The order of the levels of a Green–Sellin–Zachor potential

In the continuum in three dimensions, H = −½∇² + V(r) in atomic units, with V(r) = −(1 + 5/(1 + 0.5(e^(2r) − 1)))/r. A level's label starts with its number of radial nodes plus ℓ + 1. In what order do the lowest levels come, and how short a proof does each step have?

Bounds are rounded outwards (lower ones down, upper ones up), and each staircase's heights away from the curve that it bounds, sometimes with an extra margin. Gaps between levels come from the printed numbers.

At a fixed energy ε, w = √r times the radial function obeys w″ = Qw in the variable ln r, with Q = (ℓ + ½)² + 2r²(V − ε). By Sturm's theorem its zeros count the sector's levels below ε, and raising Q can only remove zeros. So a staircase above Q can prove that one level is below ε, and a staircase below Q that the next is above. The table lists consecutive levels from a validated integration, with the running number of states, not counting spin. It then gives the gap to the next level, between the middles of their intervals and relative to the lower one's binding energy, a separating ε, and the fewest steps found for the two staircases, with at most 60 each and round radii.

level | E between | states | gap | ε | steps
1s | −13.14 and −13.13 | 1 | 94% | −5 | 5 + 4
2s | −0.8503 and −0.8502 | 2 | 30% | −0.7 | 49 + 26
2p | −0.5937 and −0.5936 | 5 | 77% | −0.3 | 9 + 7
3s | −0.1376 and −0.1375 | 6 | 28% | −0.111 | 18 + 14
3p | −0.09961 and −0.09960 | 9 | 41% | −0.08 | 11 + 11
4s | −0.05871 and −0.05870 | 10 | 4.8% | – | none found
3d | −0.05590 and −0.05589 | 15 | 16% | −0.052 | 14 + 22
4p | −0.04713 and −0.04712 | 18 | 31% | −0.04 | 17 + 18
5s | −0.03251 and −0.03250 | 19 | – | – | –

Three of these pairs of staircases are written out below. On a step of height ±k², let a be k times its length in ln r. Then y = w′/w becomes k(y + k tanh a)/(k + y tanh a) for +k², and k(y − k tan a)/(k + y tan a) for −k². A finite first step starts w at y = k, and the last step adds a zero if it's entered with y < −k. A wall is an infinitely high step, which starts w at zero or ends the count. Each row gives the radius where a step ends, its height (proved in interval arithmetic), a, the new y and the zeros so far. The proof itself uses unrounded a and y.

For 2p < −0.3, Q = 2.25 − 2r + 0.6r² − 20r/(1 + e^(2r)), and a staircase above Q must give at least one zero:
r | height | a | y | zeros
0.16 | 2.26 | – | 1.503 | 0
0.27 | 0.6 | 0.4053 | 1.031 | 0
0.39 | −0.23 | 0.1764 | 0.6839 | 0
0.52 | −0.89 | 0.2714 | 0.3506 | 0
1.15 | −1.34 | 0.9188 | −0.8345 | 0
1.65 | −0.59 | 0.2773 | −1.525 | 0
2.7 | 0.99 | 0.4900 | −3.529 | 0
5.4 | 8.95 | 2.074 | 4.411 | 1
∞ | wall | – | – | 1

For 3s > −0.3, Q = 0.25 − 2r + 0.6r² − 20r/(1 + e^(2r)), and a staircase below Q must give at most two zeros:
r | height | a | y | zeros
0.015 | 0.07 | – | 0.2646 | 0
0.044 | −0.26 | 0.5487 | −0.03580 | 0
0.084 | −0.69 | 0.5371 | −0.5445 | 0
0.155 | −1.36 | 0.7144 | −2.614 | 0
2.2 | −3.66 | 5.075 | 0.5275 | 2
3.9 | −1.78 | 0.7638 | −0.5442 | 2
∞ | 1.54 | – | k ≈ 1.241 | 2

For 3s < −0.111, Q = 0.25 − 2r + 0.222r² − 20r/(1 + e^(2r)), and a staircase above Q must give at least three zeros:
r | height | a | y | zeros
0.017 | 0.26 | – | 0.5099 | 0
0.038 | 0.05 | 0.1799 | 0.3910 | 0
0.058 | −0.19 | 0.1843 | 0.2654 | 0
0.084 | −0.41 | 0.2372 | 0.1005 | 0
0.115 | −0.68 | 0.2590 | −0.1143 | 0
0.15 | −0.99 | 0.2644 | −0.3959 | 0
0.205 | −1.32 | 0.3589 | −0.9497 | 0
0.5 | −1.78 | 1.190 | 5.515 | 1
0.71 | −3.38 | 0.6447 | 1.269 | 1
1.2 | −3.82 | 1.026 | −0.9434 | 1
3.3 | −3.57 | 1.911 | 1.822 | 2
5.5 | −4.02 | 1.024 | −0.5911 | 2
6.6 | −3.27 | 0.3297 | −1.362 | 2
7.8 | −1.84 | 0.2266 | −2.180 | 2
9 | 0.24 | 0.07010 | −3.115 | 2
11 | 5.12 | 0.4541 | −5.194 | 2
15 | 20.21 | 1.394 | 56.63 | 3
∞ | wall | – | – | 3

For 3p > −0.111, Q = 2.25 − 2r + 0.222r² − 20r/(1 + e^(2r)), and a staircase below Q must give at most one zero:
r | height | a | y | zeros
0.12 | 0.95 | – | 0.9747 | 0
0.185 | 0.37 | 0.2633 | 0.8009 | 0
0.245 | −0.09 | 0.08427 | 0.6329 | 0
0.31 | −0.52 | 0.1697 | 0.4427 | 0
0.39 | −0.95 | 0.2238 | 0.2002 | 0
0.48 | −1.32 | 0.2386 | −0.07596 | 0
0.59 | −1.63 | 0.2634 | −0.4271 | 0
3 | −1.93 | 2.259 | 0.9183 | 1
6.3 | −2.27 | 1.118 | −0.9668 | 1
7.4 | −1.54 | 0.1997 | −1.446 | 1
8.8 | −0.4 | 0.1096 | −2.025 | 1
10.5 | 1.84 | 0.2396 | −2.628 | 1
13.5 | 5.72 | 0.6011 | −3.282 | 1
∞ | 15.7 | – | k ≈ 3.962 | 1

For 3p < −0.08, Q = 2.25 − 2r + 0.16r² − 20r/(1 + e^(2r)), and a staircase above Q must give at least two zeros:
r | height | a | y | zeros
0.18 | 2.26 | – | 1.503 | 0
0.32 | 0.42 | 0.3729 | 0.9493 | 0
0.47 | −0.58 | 0.2928 | 0.5232 | 0
0.65 | −1.29 | 0.3683 | 0.07210 | 0
3.5 | −1.76 | 2.233 | 1.905 | 1
4.7 | −2.85 | 0.4977 | 0.6122 | 1
7.8 | −3.61 | 0.9625 | −1.447 | 1
9.7 | −2.09 | 0.3152 | −2.847 | 1
12.5 | 2.26 | 0.3812 | −7.391 | 1
19.5 | 24.1 | 2.183 | 5.569 | 2
∞ | wall | – | – | 2

For 4s > −0.08, Q = 0.25 − 2r + 0.16r² − 20r/(1 + e^(2r)), and a staircase below Q must give at most three zeros:
r | height | a | y | zeros
0.0125 | 0.1 | – | 0.3162 | 0
0.036 | −0.17 | 0.4361 | 0.09139 | 0
0.066 | −0.5 | 0.4286 | −0.2188 | 0
0.105 | −0.9 | 0.4405 | −0.7472 | 0
0.18 | −1.59 | 0.6796 | −3.389 | 0
2.3 | −3.98 | 5.083 | 0.3256 | 2
3.3 | −4.7 | 0.7827 | −1.593 | 2
10.5 | −6.01 | 2.838 | −0.6839 | 3
13.5 | −3.12 | 0.4439 | −1.868 | 3
18 | 2.4 | 0.4457 | −2.461 | 3
∞ | 16.08 | – | k ≈ 4.010 | 3